An electron in a layer with image forces, an electric field and a magnetic field: Temple and Lehmann bounds

In effective atomic units, H = −½ d²/dz² − 0.25/z + 20z + 2(z − 0.5)² acts in the 1D continuum region 0 < z < 1, with ψ = 0 on both walls. The 1/z term is the attraction to an image charge. The electric force is 20, towards the left wall. A magnetic field B = 2 lies in the plane of the walls, and the momentum along them centres its parabola at z = 0.5. Enclose E, the lowest level.

Bounds, including intermediate ones, are rounded outwards (lower ones down, upper ones up). Gaps and percentages come from the printed numbers.

If E < ρ ≤ E₂, the second level, then (H − E)(H − ρ) ≥ 0. That gives Temple's E ≥ ⟨H⟩ − variance/(ρ − ⟨H⟩) whenever ⟨H⟩ < ρ. The terms 0.5 + 18z + 2z² are at least 0.5. Removing the wall at z = 1 lowers every level, to the Coulomb level n = 2, so E₂ ≥ −0.25²/(2·2²) + 0.5 ≥ 0.4921. A share 0.04 of the kinetic energy holds −0.25/z above its level n = 1, −0.03125/0.04. The other 0.96 sees the empty cavity, whose second level exceeds 19.73, so E₂ ≥ 0.96·19.73 − 0.03125/0.04 + 0.5 ≥ 18.65. The tangent 0.25/z ≤ (3/32)/z² + 1/6 turns the empty cavity's Bessel order 1/2 into 1/4. That function's second positive zero exceeds 5.906, so E₂ ≥ 5.906²/2 − 1/6 + 0.5 ≥ 17.77. Rounding down, take ρ = 18.

Put z = x and write ψ = f(x). On 0 < x < 1,
  Hf = [−2x f″ − (1 − 2x − 72x² − 8x³)f]/(4x).
The measure is dx, and f needs f(0) = 0 and f(1) = 0. The first four basis functions are
  f₁ = x − x²,  Hf₁ = 3/4 + (3/4)x + (35/2)x² − 16x³ − 2x⁴
  f₂ = x² − x³,  Hf₂ = −1 + (11/4)x + (3/4)x² + (35/2)x³ − 16x⁴ − 2x⁵
  f₃ = x³ − x⁴,  Hf₃ = −3x + (23/4)x² + (3/4)x³ + (35/2)x⁴ − 16x⁵ − 2x⁶
  f₄ = x⁴ − x⁵,  Hf₄ = −6x² + (39/4)x³ + (3/4)x⁴ + (35/2)x⁵ − 16x⁶ − 2x⁷
i, j | ⟨fᵢ, fⱼ⟩ | ⟨fᵢ, Hfⱼ⟩ | ⟨Hfᵢ, Hfⱼ⟩
1, 1 | 1/30 | 809/1680 | 19297/2520
1, 2 | 1/60 | 4/15 | 101981/20160
2, 2 | 1/105 | 919/5040 | 7911/1760
1, 3 | 1/105 | 167/1008 | 136013/36960
2, 3 | 1/168 | 643/5040 | 163217/44352
3, 3 | 1/252 | 10799/110880 | 4910359/1441440
1, 4 | 1/168 | 559/5040 | 623893/221760
2, 4 | 1/252 | 10271/110880 | 495037/160160
3, 4 | 1/360 | 299/3960 | 3596809/1153152
4, 4 | 1/495 | 29629/480480 | 195589/64064

Alone, f₁ has ⟨H⟩ = 809/56 ≈ 14.446 and variance 21.03. Subtracting 21.03/3.554 ≈ 5.917 gives E ≥ 8.52.
The 2×2 secular equation 336ε² − 15032ε + 141359 = 0 has roots 13.444 and 31.295 (rounded up), so E ≤ 13.444. Lehmann's vector, which maximizes the Temple bound, is near
  f = 2f₁ − f₂ = 2x − 3x² + x³,
  Hf = 5/2 − (5/4)x + (137/4)x² − (99/2)x³ + 12x⁴ + 2x⁵,
with ⟨H⟩ = 5251/384 ≈ 13.67 and variance 8.449. Subtracting 8.449/4.33 ≈ 1.95 gives E ≥ 11.72.
The 3×3 secular equation ε³ − 104.8144ε² + 3081.481ε − 24910.14 ≈ 0 has roots 13.441, 30.393 and 60.982 (rounded up), so E ≤ 13.441. Lehmann's vector is near
  f = 2f₁ − f₃ = 2x − 2x² − x³ + x⁴,
  Hf = 3/2 + (9/2)x + (117/4)x² − (131/4)x³ − (43/2)x⁴ + 16x⁵ + 2x⁶,
with ⟨H⟩ = 30179/2200 ≈ 13.72 and variance 6.536. Subtracting 6.536/4.28 ≈ 1.53 gives E ≥ 12.19.
The 4×4 secular equation ε⁴ − 212.657ε³ + 14262.7ε² − 349521ε + 2.60117e6 ≈ 0 has roots 13.389, 29.492, 60.025 and 109.76 (rounded up), so E ≤ 13.389. Lehmann's vector is near
  f = 6f₁ + 4f₂ − 19f₃ + 11f₄ = 6x − 2x² − 23x³ + 30x⁴ − 11x⁵,
  Hf = 1/2 + (145/2)x − (269/4)x² + 67x³ − (1601/4)x⁴ + (977/2)x⁵ − 138x⁶ − 22x⁷,
with ⟨H⟩ ≈ 13.3962 and variance 0.4011. Subtracting 0.4011/4.604 ≈ 0.0871 gives E ≥ 13.3091.

More polynomials close the gap, which is given relative to Δ = E₂ − E ≈ 16.0:
functions | Ritz upper | Temple with Ritz's vector | Lehmann lower | gap/Δ | seconds
1 | 14.5 | 8.5 | 8.5 | 0.38 | 0.002
2 | 13.5 | 11.2 | 11.8 | 0.11 | 0.003
3 | 13.5 | 11.4 | 12.2 | 0.081 | 0.003
4 | 13.389 | 13.245 | 13.315 | 0.0046 | 0.005
6 | 13.3860 | 13.3817 | 13.3841 | 1.2e-4 | 0.008
8 | 13.3859415 | 13.3859373 | 13.3859399 | 1.0e-7 | 0.01

The lower bound that each floor gives, with four functions (the last is min Hψ/ψ for a polynomial with one node):
floor | ρ | Lehmann
free atom | 0.4921 | no bound
shared kinetic energy | 18.65 | 13.3249
inverse-square tangent | 17.77 | 13.3109
local energy | 29.3 | 13.3852
At ρ = 18, raising the lower bound from 13.315 to 13.3859399 closes 95.9% of the 4-function gap.

Local-energy bounds on the same level as the outer wall moves:
outer wall's z | lower | upper
0.7 | 16.002 | 16.003
0.9 | 13.791 | 13.792
1 | 13.385 | 13.386
1.3 | 13.056 | 13.057